Two spinless fermions in a lattice of three wells, in one dimension

Two spinless fermions (ħ = m = 1) move in the continuum between hard walls at x = ±6, in the potential v(x) = −0.25 cos(πx/2). They have the softened dipolar repulsion w(r) = 2/(r² + 0.5625)^(3/2). E is the lowest level, and E′ the second level.

Bounds, including those on w, one-particle levels and Onsager's cost, are rounded outwards (lower ones down, upper ones up). Gaps come from the printed numbers.

The lowest one-particle levels are:
orbital | free wavenumber | energy to first order in v | certified at least
1 | (1/12)π | 0.0343 + 0 | 0.0064
2 | (1/6)π | 0.1371 + 0 | 0.0948
3 | (1/4)π | 0.3084 − 0.1250 | 0.1774
4 | (1/3)π | 0.5483 + 0 | 0.5775
5 | (5/12)π | 0.8567 + 0 | 0.8702
Dropping w gives E ≥ 0.0064 + 0.0948 = 0.1012, and w ≥ w(12) ≥ 0.001 raises that to 0.1022.

Onsager: w is positive definite, so the two particles with countercharges 0.2 and 0.2 at −3.25 and 3.25 have energy ≥ 0, self-terms included. In place of their repulsion, v gains 0.2w(|x + 3.25|) + 0.2w(|x − 3.25|), at a cost of ½(2 + 0.2² + 0.2²)w(0) + 0.04w(6.5) ≤ 4.931. The new levels give E ≥ 0.095 + 0.456 − 4.931 = −4.380, worse than dropping w.

A preliminary trial state gives E ≤ 0.14. Bazley's inequality w ≥ P[P(w + c)⁻¹P]⁻¹P − c holds for any projection P and shift c > 0. If P keeps the orbital products with energy under the cutoff 0.14 + c, all others stay at or above 0.14, and a finite matrix gives the bound. For the orbitals (1,2) alone, ⟨w⟩ ≈ 0.436 − 0.378 ≈ 0.058 would become 1/25.49 − 0.02 ≈ 0.019 at c = 0.02. The cutoff 0.16 keeps one state and gives 0.120. The final trial state's main configurations in the first eight orbitals have these uncertified weights.
orbitals | energy | in that matrix's lowest state | in the final trial state
(1,2) | 0.0064 + 0.0948 = 0.1012 | 1.0000 | 0.9509
(2,3) | 0.0948 + 0.1774 = 0.2722 | left out | 0.0437
(3,4) | 0.1774 + 0.5775 = 0.7549 | left out | 0.0038
(1,4) | 0.0064 + 0.5775 = 0.5839 | left out | 0.0010
(4,5) | 0.5775 + 0.8702 = 1.4477 | left out | 0.0004
all others | – | under 0.0005 | 0.0002

Rayleigh–Ritz gives upper bounds, and gaps are relative to w's effect, 0.0378.
c | cutoff | states | lower | upper | gap | time
0.02 | 0.16 | 1 | 0.120 | 0.160 | 106% | 70 ms
0.3 | 0.44 | 3 | 0.134 | 0.146 | 32% | 90 ms
1 | 1.14 | 9 | 0.1381 | 0.1406 | 6.6% | 0.096 s
3 | 3.14 | 29 | 0.13892 | 0.13920 | 0.74% | 0.098 s
10 | 10.14 | 103 | 0.139008 | 0.139021 | 0.034% | 0.14 s
At the fixed cutoff 3.14, c = 0.15 gives 0.138090, c = 1.5 gives 0.138769, c = 3 gives 0.138920 and c = 3.3 gives only the omitted states' 3.14 − 3.3 = −0.16. Altogether 0.139008 ≤ E ≤ 0.139021.

The same method encloses the other states.
state | bound without w | main orbitals and weight | lower | upper | minus E
second level | 0.1838 | (1,3), 98% | 0.2506854 | 0.2506865 | [0.1116644, 0.1116785]
third level | 0.2722 | (2,3), 94% | 0.3221428 | 0.3221439 | [0.1831218, 0.1831359]

Other repulsions give:
w | E | E′ − E
0.2/(r² + 0.5625)^(3/2) | [0.10673, 0.10674] | [0.08553, 0.08555]
0.5/(r² + 0.5625)^(3/2) | [0.11389, 0.11390] | [0.08998, 0.09000]
1/(r² + 0.5625)^(3/2) | [0.12380, 0.12382] | [0.09737, 0.09740]
3/(r² + 0.5625)^(3/2) | [0.15067, 0.15068] | [0.12523, 0.12525]